Weighted clusters for a Kitaev–Heisenberg-type model on the honeycomb lattice, K = (−1, −1, −1), J = 1

Spins 1/2 with Pauli matrices σ = (X, Y, Z) sit on the infinite honeycomb lattice. Its 2D cell has eight sites (A1 to A4, B1 to B4), and B3(1,0) is B3 shifted by (1,0) cells. Each cell's twelve bonds form three symmetry classes:
class 1, K₁ = −1: x-bonds A1–B1, A2–B3(1,0), A3–B2(−1,0), A4–B4; y-bonds A1–B1(−1,0), A2–B3, A3–B2, A4–B4(1,0) (making chains)
class 2, K₂ = −1: z-bonds A1–A2, A3–A4 (making dimers)
class 3, K₃ = −1: z-bonds B1–B2, B3–B4(0,−1) (making dimers)
H = Σ K σᵞᵢσᵞⱼ + J Σ σᵢ·σⱼ counts each bond once, with J = 1. Here γ is the bond's own axis. Bound the ground-state energy per site, e.

Bounds are rounded outwards (lower ones down, upper ones up), and a tiny safety margin can shift even round values. Unless stated otherwise, gaps and percentages come from the printed numbers.

Let k₁, k₂, k₃ be the means of ⟨σᵞσᵞ⟩ over each class and c₁, c₂, c₃ those of ⟨σ·σ⟩ over each class. Then e = −k₁ − 0.25 k₂ − 0.25 k₃ + c₁ + 0.25 c₂ + 0.25 c₃. A symmetry that permutes the bonds' axes permutes X, Y and Z with them, by a rotation that includes time reversal if the permutation is odd. One bond is diagonal in Bell states, with levels −2, 2, 0, 0. Term by term, e ≥ −(3/2) × 2 = −3.0000.

Any state bounds e from above. These repeat a unit along the given cell vectors, perhaps with commuting or disjoint gates on top, so that interval arithmetic can evaluate them on the infinite lattice.
optimized unit | repeated by | e ≤
eight unentangled spins | (1,0) (0,1) | −1 + 10⁻⁶
eight spins with 12 commuting gates exp(−iθSᶻSᶻ), one a bond, in local axes | (1,0) (0,1) | −1.3915
one 16-site and one 8-site cluster | (3,0) (0,1) | −1.3713
one 16-site cluster joined by four 4-site gates | (2,0) (1,−1) | −1.4496

For Anderson's cluster bound, spread one cell's total couplings, −8 for k₁, −2 for k₂, −2 for k₃, 8 for c₁, 2 for c₂ and 2 for c₃, over the matching terms in a cluster, to make an operator W. Averaged over its symmetry copies, ⟨W⟩ = 8e in the ground state, so e ≥ λ/8 for its lowest eigenvalue λ. The weights can be tuned, and other terms added with weights that cancel over equivalent places, since neither changes that average. These are four of 34 clusters tried with tuned weights, each the best trade-off of bound and simplicity in its size range, except III, picked as a weaker contrast:
I, a class-1 bond with its four neighbours: A1, B1, B2, A2, A1(1,0), B1(−1,0)
II, B1 with its three neighbours and four further sites: B1, B2, A1, A1(1,0), A2, A2(1,0), B1(1,0), B1(−1,0)
III, a hexagon with two of its six neighbours: A1, A2, B3, A2(−1,0), A1(−1,0), B1(−1,0), B2(−1,0), B4(0,−1)
IV, A1 with its three neighbours and seven further sites: A1, A2, B1, B1(−1,0), B2, B2(−1,0), A3, B3, B3(1,0), A1(1,0), A1(−1,0)

The table has certified lower bounds on e, with the number of free weights in brackets. The gap is from a row's best bound to the best trial state's energy, relative to that energy's magnitude, 1.4496.
cluster | sites | bonds by class | equal weights | tuned weights | added pair terms | added four-site terms | gap | seconds
I | 6 | 3+1+1 | −1.7527 | −1.6906 (4) | −1.6765 (19) | −1.6765 (39) | 16% | 0.3
II | 8 | 4+2+1 | −1.7641 | −1.6319 (2) | −1.6079 (12) | not run | 11% | 0.2
III | 8 | 4+2+2 | −1.7129 | none free | −1.6984 (1) | none free | 17% | 0.2
IV | 11 | 8+1+2 | −1.6691 | −1.5814 (6) | −1.5447 (34) | not run | 6.6% | 3
On IV, tuned weights close 40% of the gap from −1.6691 and added pair terms 17%. The 6 sites of I beat the 8 of III by 0.0219.

Number the sites of IV from 1 to 11. Each row's terms share its weight evenly.
for | terms | equal weight | mean in a ground state of that W | tuned weight
k₁ | 1–3, 1–4 | −2 | −0.215 | −5.3
k₁ | 2–8, 2–9 | −2 | −0.270 | −0.9
k₁ | 3–10, 4–11 | −2 | −0.622 | −1.3
k₁ | 5–7, 6–7 | −2 | −0.546 | −0.5
k₂ | 1–2 | −2 | −0.744 | −2
k₃ | 3–5, 4–6 | −2 | −0.505 | −2
c₁ | 1–3, 1–4 | 2 | −0.880 | 4.9
c₁ | 2–8, 2–9 | 2 | −1.214 | 1.2
c₁ | 3–10, 4–11 | 2 | −2.075 | 1.6
c₁ | 5–7, 6–7 | 2 | −1.801 | 0.3
c₂ | 1–2 | 2 | −2.132 | 2
c₃ | 3–5, 4–6 | 2 | −1.475 | 2
Equal weights let c₁ be −2.075 on 3–10 but −0.880 on the equivalent 1–3. Tuning gives these two terms the weights 0.80 and 2.5, and both means become −1.422 in a mixture of the tuned W's lowest states. With these rounded weights, interval Cholesky factorization proves W ≥ −12.6551, so e ≥ −1.5819. The table's −1.5814 comes from a separate certificate, with the weights tuned to seven decimals.

That optimum still tells apart operators that the lattice makes equivalent. Added terms equalize the sets (a), (b) and (c) in turn, each the best of up to four tried, using five of the 28 further free weights.
set | added terms | mean just before its turn | weight
(a) | Z₃Z₄ | 0.365 | −0.3
(a) | Z₅Z₆ | 0.427 | −0.1
(a) | Z₈Z₉ | 0.710 | 0.4
(b) | X₁X₆, Y₁Y₅ | 0.288 | −0.2
(b) | X₃X₇, Y₄Y₇ | 0.262 | −0.3
(b) | X₅X₁₀, Y₆Y₁₁ | 0.442 | 0.5
(c) | X₃X₉, Y₄Y₈ | −0.130 | 0.6
(c) | X₄X₈, Y₃Y₉ | −0.276 | −0.6
The twelve earlier weights are now −3.7, −2.6, −1.3, −0.4, −2, −2, 4.2, 1.9, 1.6, 0.3, 2, 2. With this rounding, W ≥ −12.5254, so e ≥ −1.5657, a gain of 0.0162. With unrounded weights, the three steps bring 31%, 37% and 32% of the gain. The table's −1.5447 comes from a separate certificate, with all 34 free weights tuned to seven decimals.

The best lower bound is the table's entry for IV with added pair terms, whose certificate isn't printed. So −1.5447 ≤ e ≤ −1.4496, which is 0.4496 to 0.5447 below the unentangled state's −1. Diagonalizing 16 sites with periods (2,0) (0,1) gives an uncertified −1.5385.
uncertified mean | optimum of cluster IV | best trial state | difference × coefficient in e
k₁ | −0.4592 | −0.5143 | 0.0551
k₂ | −0.4515 | −0.3022 | −0.0373
k₃ | −0.4789 | −0.3242 | −0.0387
c₁ | −1.4859 | −1.4646 | 0.0213
c₂ | −1.4631 | −1.3000 | 0.0408
c₃ | −1.5392 | −1.3238 | 0.0539
The last column adds up to 0.0951, which is cluster IV's gap.

Retuning cluster IV, without added terms, at other values of J gives these bounds, beside some of its uncertified means:
J | e ≥ | c₁ | c₂ | c₃
0.25 | −0.7140 | 0.17 | 0.02 | 0.06
0.5 | −0.7501 | −0.32 | −0.36 | −0.36
0.75 | −1.0311 | −1.22 | −1.64 | −1.75
1.25 | −2.1514 | −1.49 | −1.56 | −1.68
1.5 | −2.7266 | −1.51 | −1.54 | −1.65
2 | −3.8823 | −1.53 | −1.53 | −1.63
Used as a trial state at another J, the original ground state has energy e + (c₁ + 0.25 c₂ + 0.25 c₃)(J − 1), which can't be below that row's bound. Since e ≤ −1.4496, J = 2 gives c₁ + 0.25 c₂ + 0.25 c₃ ≥ (−3.8823 + 1.4496)/1 ≥ −2.433 and J = 0.75 gives c₁ + 0.25 c₂ + 0.25 c₃ ≤ (−1.0311 + 1.4496)/(−0.25) ≤ −1.674.